A particle in an octomino

· · A B
· · C ·
D E F ·
G · H ·

A to H are unit squares. Bound the lowest eigenvalue λ of the continuum −∇² in the lettered region, with ψ = 0 on its walls. Which shared edges matter most to the lower bound?

Bounds are rounded outwards (lower ones down, upper ones up). Gaps and losses come from the printed bounds.

Enlarging the region lowers λ, so the enclosing 4×4 box gives λ ≥ π²(1/16 + 1/16) ≥ 1.233. Rounding it into a disc of the same area 8 also lowers it (Faber–Krahn), so λ ≥ 2.4048²π/8 ≥ 2.271. Along a wall-to-wall chord of length ℓ, the kinetic energy is at least π²/ℓ² per unit probability. Summed over the axis-parallel chords through a point, 1/ℓ² is 1/16 + 1/9 = 25/144 in F; 1/16 + 1/4 = 5/16 in A; 1/9 + 1/4 = 13/36 in D; 1/16 + 1 = 17/16 in C and H; 1/9 + 1 = 10/9 in E; 1/4 + 1 = 5/4 in B and G. So λ ≥ 25π²/144 ≥ 1.713.

The inscribed 1×4 rectangle ACFH gives λ ≤ 17π²/16 ≤ 10.49. A better trial state mixes the normalized ground states of four rectangles, each extended by zero: u₁ on ACFH (1×4, level 10.49), u₂ on DEF (3×1, level 10.97), u₃ on AB (2×1, level 12.34) and u₄ on DG (1×2, level 12.34). Where they overlap, (∫uᵢuⱼ, ∫∇uᵢ·∇uⱼ) is (0.207, 0.356) for u₁u₂; (0.144, 0.445) for u₁u₃; (0.214, 0.767) for u₂u₄. These are rounded to the safe side, and ψ = 10u₁ + 9u₂ + 2u₃ + 3u₄ has ∫ψ² ≥ 248.576 and ∫|∇ψ|² ≤ 2221.288, so λ ≤ 8.937.

Hersch's method gives each shared edge its own number p, and adds p∫ψ² over that edge to the energy on one side and −p∫ψ² on the other, which changes nothing in total. Each square then separates into intervals with these Robin coefficients at their ends (∞ at walls), and λ is at least the lowest square's level. The table gives each interval's two coefficients and its ground state, with rounded constants and coordinates measured within the square, and adds up the exact levels, each rounded down.

square | x ends: ground state | y ends: ground state | level ≥
A | (∞, 1.7): sin(2.22x) | (0, ∞): cos(πy/2) | 4.94 + 2.46 = 7.40
B | (−1.7, ∞): sinh(1.55(1−x)) | (∞, ∞): sin(πy) | −2.42 + 9.86 = 7.44
C | (∞, ∞): sin(πx) | (−1.5, 0): cosh(1.62(1−y)) | 9.86 − 2.64 = 7.22
D | (∞, 0): sin(πx/2) | (1.7, ∞): sin(2.22(1−y)) | 2.46 + 4.94 = 7.40
E | (0, −1.5): cosh(1.62x) | (∞, ∞): sin(πy) | −2.64 + 9.86 = 7.22
F | (1.5, ∞): sin(2.17(1−x)) | (1.7, 1.5): cos(1.58y − 0.82) | 4.72 + 2.49 = 7.21
G | (∞, ∞): sin(πx) | (∞, −1.7): sinh(1.55y) | 9.86 − 2.42 = 7.44
H | (∞, ∞): sin(πx) | (∞, −1.7): sinh(1.55y) | 9.86 − 2.42 = 7.44

Hence λ ≥ 7.21, set by F. Subdividing tightens this. Each row below uses the optimal p on its grid for the lower bound, and Rayleigh–Ritz with piecewise biquadratic functions for the upper one. Graded parts grow as 1:3:5:… from both ends.

parts per side | numbers p | functions | lower | upper | gap/upper | time
1 | 7 | 15 | 7.26 | 8.19 | 11% | 7 ms
2 equal | 46 | 93 | 7.38 | 8.05 | 8.3% | 10 ms
4 equal | 220 | 441 | 7.64 | 7.97 | 4.1% | 30 ms
8 equal | 952 | 1905 | 7.79 | 7.94 | 1.9% | 0.1 s
8 graded | 952 | 1905 | 7.860 | 7.928 | 0.86% | 0.1 s
16 graded | 3952 | 7905 | 7.905 | 7.925 | 0.25% | 0.5 s

The certificate's 7.21 closes 87% of the gap between Faber–Krahn's 2.271 and the upper bound 7.925.

The undivided squares give 7.263 with optimal p. Here one edge at a time is held at p = 0, a plain Neumann cut, and the others are re-optimized.

edge | size of its best p | λ ≥ | loss
E–F | 1.50 | 5.536 | 1.727
F–H | 1.75 | 6.227 | 1.036
C–F | 1.50 | 6.258 | 1.005
D–G | 1.75 | 6.923 | 0.340
A–B | 1.75 | 7.000 | 0.263
D–E | 0.10 | 7.255 | 0.008
A–C | 0.10 | 7.258 | 0.005

The largest p, 1.75 at A–B (tied with two others), isn't the most needed: its two squares hold 2.4% of the best trial state, and those of E–F hold 75%.